Can H₁₀⁹⁺ as an eclipsed square dumbbell hold together at any size?

Nucleus 1 (charge 1) is at (0,0,0.5a); nucleus 2 (charge 1) is at (0,0,−0.5a); nuclei 3–6 (charge 1) are at height z = a, 0.7a from the z axis, at azimuths 0°, 90°, 180° and 270°; nuclei 7–10 (charge 1) are at height z = −a, 0.7a from the z axis, at azimuths 0°, 90°, 180° and 270°. They are held fixed. An electron in ℝ³, at distances r₁, …, r₁₀ from them, has H = −½Δ − 1/r₁ − … − 1/r₁₀ in atomic units. Does its ground energy E(a), plus the nuclear repulsion, ever fall below hydrogen's −0.5? If the charges are multiplied by t, below which t* does some size fall under the scaled atom's −0.5t²?

Bounds are rounded outwards (lower ones down, upper ones up), with coefficients of −1/a² rounded up and sizes after "up to" rounded down. The gap comes from the printed bounds.

The point group D₄h makes the sites within {1,2} and {3–10} equivalent. The repulsion is u/a with u = 8/0.860 + 8/0.990 + 1/1 + 4/1.4 + 8/1.66 + 4/2 + 8/2.23 + 4/2.44, which with exact distances is between 33.2 and 33.3. So H₁₀⁹⁺ can be bound only where B = a(−0.5 − E) exceeds u.

Large a. For any vector field F, ‖∇ψ + Fψ‖² ≥ 0 shows that E is above the least value of W = potential + ½div F − ½F². Take F radial, of size Z(1 − r²/(0.43a)²), within 0.43a of each nucleus Z, and zero elsewhere. There the other charges Z′, at distances xa, attract by at most Φ/a + Gr/a², with Φ = Σ Z′/x and G = Σ Z′/(x(x − 0.43)). So W ≥ −Z²/2 − Φ/a − Gr/a² + (Z²r²/2 − 2Zr)/(0.43a)². Minimizing over r leaves −Z²/2 − Φ/a − (2 + 0.1849G/Z)²/(0.3698a²). Outside, W is harmonic, and it jumps up on leaving a sphere, so it is no lower. With exact distances and Φ and G rounded up, E is above the least of these:
site 1: Φ = 4/0.860 + 1/1 + 4/1.66 ≈ 8.07 and G = 4/(0.860×0.430) + 1/(1×0.57) + 4/(1.66×1.23) ≈ 14.54, giving −0.5 − 8.07/a − 59.5/a²;
site 3: Φ = 1/0.860 + 2/0.990 + 1/1.4 + 1/1.66 + 1/2 + 2/2.23 + 1/2.44 ≈ 6.31 and G = 1/(0.860×0.430) + 2/(0.990×0.560) + 1/(1.4×0.97) + 1/(1.66×1.23) + 1/(2×1.57) + 2/(2.23×1.80) + 1/(2.44×2.01) ≈ 8.56, giving −0.5 − 6.31/a − 34.8/a².

Small a. E rises with a (Lieb–Simon) from the united atom's −50, so B ≤ u up to a = 33.2/49.5 ≥ 0.67. Birman–Schwinger floors carry that on. They keep 2 shells of Sturmians a site, and overstate the attraction by giving all later shells the next one's strength, 1/3:
E(0.67) ≥ −12.1 covers a ≤ 33.2/11.6, so up to 2.8.
From 2.8 on, the large-a formula gives B ≤ 29.4 ≤ 33.2. So no size of this H₁₀⁹⁺ is bound. With 1 shell the steps only get to 2.2. It takes one step with 2 shells (10 ms) and one step with 3 shells (10 ms).

Charges times t, at size a/t, have t² times the energy and t³ times the repulsion, so t* = sup B/u. (Below it the cluster beats one atom and bare nuclei, though it may still break up in other ways.) The floors below use 16 shells, or where starred Neumann bracketing with a sphere around each nucleus. Between rows E rises, and a²E lies above its chord, being a minimum of functions linear in a. That gives a ceiling on B throughout the stretch from the row before. The last column, from Gaussians, is uncertified.
a | E ≥ | B ≤ | B ≤, throughout | B ≈
0.6 | −11.97 | 6.89 | 7.19 | 6.88
1.2 | −6.962 | 7.76 | 7.76 | 7.75
1.8 | −4.981 | 8.07 | 8.07 | 8.06
2.4 | −3.912 | 8.19 | 8.19 | 8.18
3 | −3.243 | 8.23 | 8.24 | 8.22
3.6 | −2.787 | 8.24 | 8.25 | 8.21
4.8 | −2.211 | 8.22 | 8.27 | 8.17
6 | −1.871 | 8.23 | 8.26 | 8.12
7.2 | −1.654 | 8.31 | 8.32 | 8.09
9.6 | −1.409 | 8.73 | 8.73 | 8.07
12 | −1.292 | 9.51 | 9.51 | 8.07
14.4 | −1.232 | 10.55 | 10.55 | 8.07
18 | −1.105* | 10.89 | 10.90 | 8.07
24 | −0.9305* | 10.34 | 10.91 | 8.07
Beyond 24, the large-a formula gives B ≤ 10.55. At a = 3 a Sturmian trial function has E ≤ −3.234, so B reaches 8.2. The ceiling 10.91 comes from 18 ≤ a ≤ 24, where B is really about 8.07, so most of the slack there is in the floors. So 8.2/33.3 ≤ t* ≤ 10.91/33.2, or t* is in [0.246, 0.329], a gap of 34% of the lower end.